The equation of state of the Kondo lattice model on the distorted diamond chain

Spin-½ electrons move on an infinite one-dimensional lattice with sites A, B and C in each cell. Each site i also has a localized spin ½, labelled i′. Each cell's bonds, with the far end's cell offset in brackets, are of two types:
  α (strong sides): A–B, C–A(1), with t = 1
  β (weak sides): A–C, B–A(1), with t = 0.8
Coordination numbers are 4 for A, and 2 for B and C.

  H = −Σ_bonds t T_ij + Σ_sites J_K S_i·S_i′,

with T_ij = Σ_σ (c†_iσ c_jσ + h.c.), n_i = n_i↑ + n_i↓ and S_i the spin at i. Here J_K = 0.5. Let e(n) be the ground-state energy per site at n electrons per site. What do bounds on it prove about the chemical potential, the charge gap at n = 1/3 and phase separation?

Bounds are rounded outwards (lower ones down, upper ones up), and the lines' intercepts down. Percentages come from the printed numbers.

Lower bounds come from Anderson's argument. In a symmetry-averaged state equivalent terms have equal means, so one cell of H − μ Σ n_i has the same mean as any cluster operator h with the same total coefficient for each type of term. That mean is at least the lowest level of h over all particle numbers. The equivalent sites are B ~ C. The coefficients are optimized on the sites A0 B0 A1, and then on A0 B0 C0 A1 B1, there with T_ij and S_i·S_j allowed on further pairs, in 5 s a point. Sites are named by position, so B1 is site B of cell 1. Upper bounds are from matrix-product states of bond dimension up to 56. The gap between the two is given relative to the energy that the upper bound gains over uncorrelated sites, filled at random so as to minimize just the on-site terms.

At n = 1/3, with sites numbered from 1 as listed, the coefficients on three sites, at μ = −2.33, round to
  h = −2 T_12 − 1.6 T_23 + 0.26 S_1·S_1′ + 0.24 S_3·S_3′ + S_2·S_2′ + 1.33 n_1 + n_3 + 4.66 n_2.
With 0, 1, 2, … electrons the lowest levels are about 0.00, −0.381, −0.379, 0.65, 1.92, 7.36, 13.98. The proved minimum gives e ≥ [−0.3811 − 2.33]/3 ≥ −0.904.

The table's other lower bounds, including all those on 5 sites, come from separate certificates that are not shown. Unless stated otherwise, what follows uses the better lower bound in each row. Each certificate holds at every density, as a line of slope μ below e(n).
n | lower bound, 3 sites | lower bound, 5 sites | upper bound | uncorrelated sites | gap | the better bound's line
1/6 | −0.464 | −0.458 | −0.425 | −0.063 | 9.1% | −0.001 − 2.743n
1/3 | −0.904 | −0.865 | −0.775 | −0.125 | 14% | −0.07 − 2.386n
1/2 | −1.292 | −1.127 | −1.013 | −0.188 | 14% | −0.628 − 0.999n
2/3 | −1.610 | −1.237 | −1.121 | −0.250 | 13% | −0.982 − 0.383n
5/6 | −1.716 | −1.293 | −1.166 | −0.313 | 15% | −1.048 − 0.295n
1 | −1.759 | −1.334 | −1.203 | −0.375 | 16% | −1.334
7/6 | −1.716 | −1.293 | −1.166 | −0.313 | 15% | −1.638 + 0.295n
Exactly, e(0) = 0 and e(2) = 0.

Since e is convex, its slopes on either side of n lie between those of any chords to a lower and a higher density. The best chords give:
  n = 1/6: μ ≥ (−0.458 − 0)/(1/6) ≥ −2.75 and μ ≤ (−0.775 + 0.458)/(1/6) ≤ −1.90
  n = 1/3: μ ≥ (−0.865 − 0)/(1/3) ≥ −2.60 and μ ≤ (−1.013 + 0.865)/(1/6) ≤ −0.88
  n = 1/2: μ ≥ (−1.127 + 0.425)/(1/3) ≥ −2.11 and μ ≤ (−1.203 + 1.127)/0.5 ≤ −0.15
  n = 2/3: μ ≥ (−1.237 + 1.013)/(1/6) ≥ −1.35 and μ ≤ (−1.203 + 1.237)/(1/3) ≤ 0.11
  n = 5/6: μ ≥ (−1.293 + 1.013)/(1/3) ≥ −0.84 and μ ≤ (−1.166 + 1.293)/(1/3) ≤ 0.39
  n = 1: μ ≥ (−1.334 + 1.121)/(1/3) ≥ −0.64 and μ ≤ (−1.166 + 1.334)/(1/6) ≤ 1.01
  n = 7/6: μ ≥ (−1.293 + 1.121)/0.5 ≥ −0.35 and μ ≤ (0 + 1.293)/(5/6) ≤ 1.56
The charge gap at n = 1/3, the jump of the slope, is at most −0.88 + 2.60 = 1.72. Chords cannot show that it is positive.

If two densities coexist, e is linear between them. That rules out these pairs, and any that enclose them:
  0 and 1/2: mixed with weights 2/3 and 1/3, they have energy at least −0.376, but e(1/6) ≤ −0.425;
  1/6 and 2/3: mixed with weights 2/3 and 1/3, they have energy at least −0.718, but e(1/3) ≤ −0.775;
  1/3 and 5/6: mixed with weights 2/3 and 1/3, they have energy at least −1.008, but e(1/2) ≤ −1.013;
  1 and 2: mixed with weights 5/6 and 1/6, they have energy at least −1.112, but e(7/6) ≤ −1.166.

At a given μ the density minimizes e − μn. A line a + sn and a trial value Φ of e − μn then require a + (s − μ)n ≤ Φ.
  At μ = −2.1 the state with n = 1/6 reaches −0.075, so n ≥ (−0.075 + 0.001)/(−2.743 + 2.1) ≥ 0.11 and n ≤ (−0.075 + 0.628)/(−0.999 + 2.1) ≤ 0.51.
  At μ = −1.5 the state with n = 1/3 reaches −0.275, so n ≥ (−0.275 + 0.070)/(−2.386 + 1.5) ≥ 0.23 and n ≤ (−0.275 + 0.982)/(−0.383 + 1.5) ≤ 0.64.
  At μ = −0.9 the state with n = 1/2 reaches −0.563, so n ≥ (−0.563 + 0.070)/(−2.386 + 0.9) ≥ 0.33 and n ≤ (−0.563 + 1.048)/(−0.295 + 0.9) ≤ 0.81.
  At μ = −0.3 the state with n = 2/3 reaches −0.921, so n ≥ (−0.921 + 0.628)/(−0.999 + 0.3) ≥ 0.41 and n ≤ (−0.921 + 1.638)/(0.295 + 0.3) ≤ 1.21.